The mixture A₅B₂ in a one-dimensional trap, with contact forces

Five bosons A of mass 1 and two bosons B of mass 1 move in ℝ, each with p²/2m + ½mx² (ħ = ω = 1). A pair at distance r has V = −0.25δ(r) for AA, V = −0.25δ(r) for AB and V = 0.5δ(r) for BB. E is the ground-state energy.

Bounds, including those on the pairs' levels, are rounded outwards (lower ones down, upper ones up). The gap and percentages come from the printed numbers.

The total mass is 5 + 2 = 7. Post's identity makes H − 1/2 a sum of pair terms ½wp² + ½kr² + V, with k = mm′/7 and w = (m + m′)²/(7mm′). For gδ(r) the lowest level is η√(wk), where 2Γ(¾ − η/2)/Γ(¼ − η/2) = −γ and γ = g/(w³k)^¼.
pair | number | k | w | √(wk) | γ | η | level ≥
AA | 10 | 1/7 | 4/7 | 0.2857 | −0.6187 | 0.0528 | 0.0150
AB | 10 | 1/7 | 4/7 | 0.2857 | −0.6187 | 0.0528 | 0.0150
BB | 1 | 1/7 | 4/7 | 0.2857 | 1.2374 | 0.9503 | 0.2715
So E ≥ 0.5 + 10 × 0.0150 + 10 × 0.0150 + 0.2715 = 1.0715.

The internal kinetic energy of A₅ and B₂ can be reshared, since any normalized mix of pᵢ − P/N, pⱼ − P′/N′ and two species' relative momentum is conjugate to r, with P and P′ their total momenta. A share s from N bosons of total mass M gives like pairs w = 4s/M, and n unlike pairs √w = Σ√(s(N − 1)²/Mn) + √((M + M′)²/7MM′n). A gives 0.72 (was 5/7) to AA and 0.28 (was 2/7) to AB; B gives 0.83 (was 5/7) to AB and 0.17 (was 2/7) to BB (20 ms to optimize).
pair | w, rounded down | √(wk) | γ | η | level ≥
AA | 0.72 × 4/5 ≥ 0.57600 | 0.2869 | −0.6150 | 0.0562 | 0.0161
AB | [√(0.28 × 8/25) + √(0.83 × 1/20) + √(7/100)]² ≥ 0.58924 | 0.2901 | −0.6046 | 0.0655 | 0.0190
BB | 0.17 × 2 ≥ 0.34000 | 0.2204 | 1.8266 | 1.0589 | 0.2333
Now E ≥ 0.5 + 10 × 0.0161 + 10 × 0.0190 + 0.2333 = 1.0843.

From above take exp(−½Σar²), with a = 0.22 for AA, 0.21 for AB and 0.053 for BB. A pair has ⟨r²⟩ = (1/2)R and ⟨δ⟩ = 1/√(πR), where R is its resistance in a network of conductances a. Modes within A have stiffness 5 × 0.22 + 2 × 0.21 = 1.52 and within B have stiffness 5 × 0.21 + 2 × 0.053 = 1.156. Energies are rounded up.
pair | R | (1/4)a(1/m + 1/m′) | (1/4)kR | ⟨V⟩ | all such pairs
AA | 2/1.52 ≈ 1.316 | 0.1100 | 0.0470 | −0.1229 | 0.3410
AB | (4/5)/1.52 + (1/2)/1.156 + 1/2.100 ≈ 1.435 | 0.1050 | 0.0513 | −0.1177 | 0.3860
BB | 2/1.156 ≈ 1.730 | 0.0265 | 0.0618 | 0.2145 | 0.3028
With the centre of mass, E ≤ 1.5298.

So 1.0843 ≤ E ≤ 1.5298. The gap 0.4455 is 17% of the trial state's Σ|⟨V⟩| = 2.62, and resharing closed 3% of Post's. Gaussians of the unrounded widths overshoot the reshared levels by totals of 0.1744 for AA, 0.1725 for AB and 0.0921 for BB, leaving 0.0065 for the trial state's extra kinetic energy and rounding. Attraction wins, as E is below the free 3.5. Without the trap this state has internal energy −0.015 or less, so some of the atoms bind by themselves.

Changing only AB gives:
V for AB | A's share to AB | Post | reshared | upper
0.25δ(r) | 0.12 | 3.140 | 3.222 | 3.584
−0.125δ(r) | 0.2 | 1.785 | 1.811 | 2.094
−0.5δ(r) | 0.45 | −0.920 | −0.702 | 0.269